Casimir bounds for spins 2 on a 12-site fragment of the kagome lattice

All 12 sites have spin s = 2. H = Σ J Sᵢ·Sⱼ over 16 bonds:
J = 3 on 3–4, 4–6, 5–7, 6–8, 7–9, 9–10
J = 1 on 1–4, 1–5, 2–3, 3–6, 4–5, 7–10, 8–9, 8–12, 9–12, 10–11
Bound E₀, the lowest of its 2.4×10⁸ energies, by splitting H into solvable pieces.

Bounds are rounded outwards (lower ones down, upper ones up). Gaps, the slack and its shares come from the printed numbers.

If H is a sum of pieces, E₀ is at least the sum of their lowest eigenvalues. S(A) sums the spins on the sites A, so S(A)² = Σ s(s+1) + 2Σ Sᵢ·Sⱼ. Two such spins of sizes a and b, coupled to c (written a ⊗ b → c), have S(A)·S(B) = [c(c+1) − a(a+1) − b(b+1)]/2. Images are under (1 12)(2 11)(3 10)(4 9)(5 8)(6 7).

Minimizing each bond, E₀ ≥ −10×2×(2 + 1) − 6×3×2×(2 + 1) = −168. That would need S₄·S(1,3,5,6) = −4×6 = −24, below its minimum −18.

A star is a site with some of its neighbours. A linear program shares the couplings among stars:
  S₃·S(2,4,6) ≥ −2×(6 + 1) = −14; likewise S₁₀·S(7,9,11)
  S₄·S(1,3,5) ≥ −2×(6 + 1) = −14; likewise S₉·S(8,10,12)
  S₄·S(3,6) ≥ −2×(4 + 1) = −10; likewise S₉·S(7,10)
  S₅·S(1,7) ≥ −2×(4 + 1) = −10; likewise S₈·S(6,12)
  2 S₆·S(4,8) ≥ −2×2×(4 + 1) = −20; likewise S₇·S(5,9)
Pairs in several pieces get their full J: 3×1 = 3 on 3–4; 2 + 1 = 3 on 4–6, 5–7 (and pairs equivalent by symmetry). So E₀ ≥ −2×14 − 2×14 − 2×10 − 2×10 − 2×20 = −136. No weights do better: ⟨Sᵢ·Sⱼ⟩ = −4 on 1–4, 1–5, 2–3, 3–6, 4–5, 4–6, 7–9, 7–10, 8–9, 8–12, 9–12, 10–11; −6 on 3–4, 5–7, 6–8, 9–10 obeys all such inequalities at this energy. But it makes S(3,4,6)² = 18 + 2×(−6 − 2×4) = −10, below its minimum 0.

Adding triangles:
  0.5 S(1,4,5)² ≥ 0; likewise S(8,9,12)²
  S₃·S(2,4) ≥ −2×(4 + 1) = −10; likewise S₁₀·S(9,11)
  0.5 S(3,4,6)² ≥ 0; likewise S(7,9,10)²
  2 S₆·S(4,8) ≥ −2×2×(4 + 1) = −20; likewise S₇·S(5,9)
  S₃·S₄ ≥ −2×(2 + 1) = −6; likewise S₉·S₁₀
  S₅·S₇ ≥ −2×(2 + 1) = −6; likewise S₆·S₈
Pairs in several pieces get their full J: 3×1 = 3 on 3–4; 2 + 1 = 3 on 4–6, 5–7 (and pairs equivalent by symmetry). Subtract the squares' s(s+1) terms, 6×6 = 36. So E₀ ≥ −2×10 − 2×20 − 2×6 − 2×6 − 36 = −120.

S(A)², S(B)² and S(A)·S(B) commute, so mixed pieces are solvable too, bonded or not:
  −(10/27) S(1,5)·S(3,4,6) + (4/27) S(1,5)² + (4/27) S(3,4,6)² is least at 4 ⊗ 5 → 9: −(10/27)×20 + (4/27)×20 + (4/27)×30 = 0 [2 images]
  (28/27) S₄·S(1,3,5,6) + (5/27) S(1,3,5,6)² is least at 2 ⊗ 5 → 3: (28/27)×(−12) + (5/27)×30 = −62/9 [2 images]
  −(1/3) S(1,4)·S(5,7) + (2/3) S(5,7)² is least at 4 ⊗ 1 → 5: −(1/3)×4 + (2/3)×2 = 0 [2 images]
  (2/3) S₅·S(1,4,7) + (1/6) S(1,4,7)² is least at 2 ⊗ 4 → 2: (2/3)×(−10) + (1/6)×20 = −10/3 [2 images]
  S₃·S(2,4) ≥ −2×(4 + 1) = −10; likewise S₁₀·S(9,11)
  (2/3) S₄·S(3,6) + (1/6) S(3,6)² is least at 2 ⊗ 4 → 2: (2/3)×(−10) + (1/6)×20 = −10/3 [2 images]
  S₆·S(4,8) ≥ −2×(4 + 1) = −10; likewise S₇·S(5,9)
Pairs in several pieces get their full J: 10/27 − 10/27 = 0 on 1–3, 1–6, 3–5, 5–6; 28/27 + 1/3 − 10/27 = 1 on 1–4; 2/3 + 10/27 + 8/27 − 1/3 = 1 on 1–5; 1/3 − 1/3 = 0 on 1–7, 4–7; 28/27 + 1 + 2/3 + 8/27 = 3 on 3–4, 4–6; 10/27 + 1/3 + 8/27 = 1 on 3–6; 28/27 + 2/3 − 1/3 − 10/27 = 1 on 4–5; 4/3 + 1 + 2/3 = 3 on 5–7 (and pairs equivalent by symmetry). Subtract the squares' s(s+1) terms, (197/27)×6 = 394/9. So E₀ ≥ −2×62/9 − 2×10/3 − 2×10 − 2×10/3 − 2×10 − 394/9 = −998/9.

Any state's mean energy bounds E₀ from above. A collinear state with 2, 4, 7, 8, 10 down frustrates 1–5, 3–6, 7–10, 9–12 and gives −6×12 − 6×4 + 4×4 = −80. In a coupled state Sᵢ acts as gᵢS(A) (projection theorem), with g = 1 at first. Joining A to B adds the energy K times the product S(A)·S(B), where K = Σ J gᵢgⱼ over the bonds between them:
  Align S(1,12) to 4: g = 1/2.
  Align S(2,4) to 4: g = 1/2.
  Align S(9,11) to 4: g = 1/2.
  S(9,11) with S₁₀, 4 ⊗ 2 → 2: product (6 − 20 − 6)/2 = −10, K = 3×(1/2) + 1×(1/2) = 2, energy −20; g scales by (20 − 10)/6 = 5/3 and −2/3.
  S₅ with S(9,10,11), 2 ⊗ 2 → 4: product (20 − 6 − 6)/2 = 4, K = 0, energy 0; g scales by 1/2 and 1/2.
  S(2,4) with S₃, 4 ⊗ 2 → 2: product (6 − 20 − 6)/2 = −10, K = 1×(1/2) + 3×(1/2) = 2, energy −20; g scales by (20 − 10)/6 = 5/3 and −2/3.
  S(2,3,4) with S₈, 2 ⊗ 2 → 4: product (20 − 6 − 6)/2 = 4, K = 0, energy 0; g scales by 1/2 and 1/2.
  S(2,3,4,8) with S₆, 4 ⊗ 2 → 2: product (6 − 20 − 6)/2 = −10, K = 1×(−1/3) + 3×(5/12) + 3×(1/2) = 29/12, energy −145/6; g scales by (20 − 10)/6 = 5/3 and −2/3.
  S(5,9,10,11) with S₇, 4 ⊗ 2 → 2: product (6 − 20 − 6)/2 = −10, K = 3×(1/2) + 3×(5/12) + 1×(−1/3) = 29/12, energy −145/6; g scales by (20 − 10)/6 = 5/3 and −2/3.
  S(2,3,4,6,8) with S(5,7,9,10,11), 2 ⊗ 2 → 3: product (12 − 6 − 6)/2 = 0, K = 2×1×(25/36)×(5/6) = 125/108, energy 0; g scales by 1/2 and 1/2.
  S(1,12) with S(2…11), 4 ⊗ 3 → 1: product (2 − 20 − 12)/2 = −15, K = 2×1×(25/72)×(1/2) + 2×1×(5/12)×(1/2) = 55/72, energy −275/24.
So E₀ ≤ −2×20 − 2×145/6 − 275/24 = −2395/24, with S = 1.

method | certified E₀ | relative gap to −102.73
16 bonds | ≥ −168.00 | 64%
+ 48 stars | ≥ −136.00 | 32%
+ 4 triangles | ≥ −120.00 | 17%
14 pieces as above | ≥ −110.89 | 7.9%
best mixed pieces found on pairs, ≤ 6 connected sites, stars or bicliques (0.9 s) | ≥ −110.76 | 7.8%
SDP, ⟨O†O⟩ ≥ 0 for O linear in the spins (36 moments, <0.1 s) | ≥ −126.01 | 23%
SDP, O quadratic (1167 moments, 1 s) | ≥ −103.62 | 0.87%
collinear | ≤ −80.00 | 22%
coupled | ≤ −99.79 | 2.9%
matrix-product state (80 multiplets kept, S = 1, 3 s) | ≤ −102.73 | 0

Uncertified ⟨Sᵢ·Sⱼ⟩, averaged over images, in the matrix-product state (coupled state in brackets): −2.51 (−2.60) on 1–4, −3.12 (−3.13) on 1–5, −4.98 (−5.00) on 2–3, −4.81 (−5.00) on 3–4, 3.21 (3.33) on 3–6, −0.71 (0.00) on 4–5, −4.41 (−4.17) on 4–6, −5.20 (−5.00) on 5–7. The last split's slack, −102.73 + 110.89 = 8.16, divides among its pieces by how far their means in that state (from unrounded correlations) exceed their minima:
piece | mean | minimum | share with images
−(1/3) S(1,4)·S(5,7) + (2/3) S(5,7)² | 1.3 | 0 | 32%
−(10/27) S(1,5)·S(3,4,6) + (4/27) S(1,5)² + (4/27) S(3,4,6)² | 0.89 | 0 | 22%
(2/3) S₅·S(1,4,7) + (1/6) S(1,4,7)² | −2.82 | −10/3 | 13%
(28/27) S₄·S(1,3,5,6) + (5/27) S(1,3,5,6)² | −6.38 | −62/9 | 12%
S₆·S(4,8) | −9.61 | −10 | 10%
(2/3) S₄·S(3,6) + (1/6) S(3,6)² | −3.08 | −10/3 | 6%
S₃·S(2,4) | −9.79 | −10 | 5%